Temple's bound for H₈⁷⁺ as a centred hexagonal pyramid

Nucleus 1 (charge 1) is at (0,0,0); nuclei 2–7 (charge 1) are at height z = 0, 4 from the z axis, at azimuths 0°, 60°, …, 300°; nucleus 8 (charge 1) is at (0,0,4.8). They are held fixed. An electron in ℝ³, at distances r₁, …, r₈ from them, has H = −½Δ − 1/r₁ − … − 1/r₈ in atomic units. We enclose its ground energy E from a trial function's mean ⟨H⟩ and variance σ².

Bounds are rounded outwards (lower ones down, upper ones up), and gaps come from the printed numbers. Each basis's ⟨H⟩ and Eckart's numerator are rounded up, and ρ and Eckart's denominator down.

The point group C₆v makes the sites within {2–7} equivalent. The distances, which the sums use unrounded, are
site | to 1 | to 2 | to 3 | to 4 | to 5 | to 6 | to 7 | to 8 | others' charge/distance, summed | ⟨H⟩ in its 1s orbital
1 | 0 | 4 | 4 | 4 | 4 | 4 | 4 | 4.8 | 1.71 | −2.21
2 | 4 | 0 | 4 | 6.93 | 8 | 6.93 | 4 | 6.25 | 1.32 | −1.82
8 | 4.8 | 6.25 | 6.25 | 6.25 | 6.25 | 6.25 | 6.25 | 0 | 1.17 | −1.67

The ground state has no node, so the group leaves it unchanged, and all trial functions below are invariant too. If ρ is at most the next level of that symmetry, then ⟨(H−E)(H−ρ)⟩ ≥ 0, so E ≥ ⟨H⟩ − σ²/(ρ − ⟨H⟩) once ⟨H⟩ < ρ. Birman–Schwinger with N Sturmian shells on each of the 8 sites and a bounded tail certifies these floors under the first three such levels:
N | lowest | second | third | time
2 | −5.56 | −5.56 | −5.56 | 10 ms
4 | −2.90 | −2.89 | −2.89 | 10 ms
6 | −2.32 | −2.15 | −2.04 | 30 ms
8 | −2.25 | −1.96 | −1.81 | 60 ms
12 | −2.23 | −1.89 | −1.76 | 0.3 s
17 | −2.224 | −1.877 | −1.744 | 3.1 s
So take ρ = −1.88.

As a first trial function u, add up
3e^(−0.1r₁²) + 10e^(−0.5r₁²) + 7e^(−3r₁²);
e^(−0.5rᵢ²) + e^(−3rᵢ²) for i = 2–7.
With T = −½Δ and V = T − H, normalized u has ⟨T⟩ = 0.439, ⟨V⟩ = 2.641, ‖Tu‖² = 0.779, 2⟨Tu,Vu⟩ = 3.533 and ⟨V²⟩ = 7.830. So ⟨H⟩ is in [−2.202, −2.201] and σ² = ‖Hu‖² − ⟨H⟩² ≈ 0.779 − 3.533 + 7.830 − 4.848, from unrounded integrals, is at most 0.229, which gives E ≥ −2.202 − 0.229/0.321 ≥ −2.92.

Now give each site Gaussians with exponents 0.025×2.5ʲ, j = 0–31 for s, 1–10 for p, 1–6 for d and 2–4 for f, and keep their combinations of that symmetry; the interval integrals take 12 s. Temple uses the Ritz vector, and Lehmann's bound is Temple's maximized over the basis, which grows in j or in angular momentum, whichever gives the smaller σ². The split is the percentage of σ² within 0.12 of a site, from 0.12 to 1.2, and beyond 1.2 (uncertified).
basis | size | ⟨H⟩ | σ² ≤ | split | Temple | Lehmann | its gap/(−E)
s, j≤3 | 12 | −2.170 | 0.268 | 38/52/10 | −3.10 | −2.84 | 30%
s, j≤6 | 21 | −2.213 | 0.185 | 85/12/3 | −2.77 | −2.60 | 17%
s, j≤10 | 33 | −2.215 | 0.0418 | 84/4/12 | −2.34 | −2.33 | 5.2%
s, j≤15 | 48 | −2.2150 | 0.0105 | 37/14/49 | −2.247 | −2.242 | 1.2%
sp, j≤15 | 88 | −2.2197 | 0.00544 | 66/5/29 | −2.236 | −2.235 | 0.69%
sp, j≤20 | 103 | −2.21975 | 0.00223 | 18/12/70 | −2.2264 | −2.2253 | 0.25%
spd, j≤20 | 133 | −2.22069 | 0.000525 | 75/7/18 | −2.2223 | −2.2221 | 0.063%
spd, j≤25 | 148 | −2.220699 | 0.000187 | 31/20/49 | −2.22125 | −2.22108 | 0.017%
spdf, j≤25 | 166 | −2.220718 | 9.20×10⁻⁵ | 50/17/33 | −2.22099 | −2.22092 | 0.0091%
spdf, j≤31 | 184 | −2.2207189 | 5.84×10⁻⁵ | 21/27/52 | −2.220891 | −2.220814 | 0.0043%
In the last row Temple's bound is 5.84×10⁻⁵/0.341 ≈ 0.00017 under ⟨H⟩, and beats the Sturmian floor −2.224.

Raising the top exponent from 6.1 to 238 divides σ² by 4.4 and lifts Temple's bound by 0.43, while the unrounded ⟨H⟩ moves by 0.001. A missing cusp costs variance in proportion to (charge × ψ)² at the site. The best ψ has |ψ| = 0.54 at {1}, |ψ| = 0.052 at {2–7} and |ψ| = 0.014 at {8}, which, counting every site, predicts shares of 95%, 5% and <1%; within 0.12 of the sites, the row s, j≤6 has 95%, 5% and <1%.

Leaving out some of the 184 functions moves the two unrounded bounds as follows:
left out | ⟨H⟩ rises by | Lehmann falls by
j>10 | 5.6×10⁻⁶ | 0.081
exponents up to 0.0625 | 2.8×10⁻⁶ | 2.8×10⁻⁵
p | 0.00080 | 0.0028
d | 0.00071 | 0.0027
f | 2.0×10⁻⁵ | 0.00016
those on {1} | 0.088 | 0.035
those on {2–7} | 0.0048 | 0.0029
those on {8} | 8.1×10⁻⁵ | 0.00020

The second level's floor from N = 4, −2.89, is under E itself and can't serve as ρ. With ρ = −2.15 from N = 6, Temple's last gap would be 0.00083 in place of 0.00017. Ignoring symmetry, ρ couldn't exceed the first excited level, about −1.927 (uncertified), which would widen the gap at least 1.1-fold. Lehmann's method with two levels under ρ = −1.75 gives E ≥ −2.220787. Its floor for the second level of this symmetry, with the second Ritz value, puts that level in [−1.87099, −1.87079], which is [0.34972, 0.35000] above E. By Eckart's inequality, at most (⟨H⟩ − E)/(ρ − E) ≤ 6.9×10⁻⁵/0.340 ≤ 0.00021 of the last Ritz vector's squared norm lies outside the true state. Altogether −2.220787 ≤ E ≤ −2.2207189.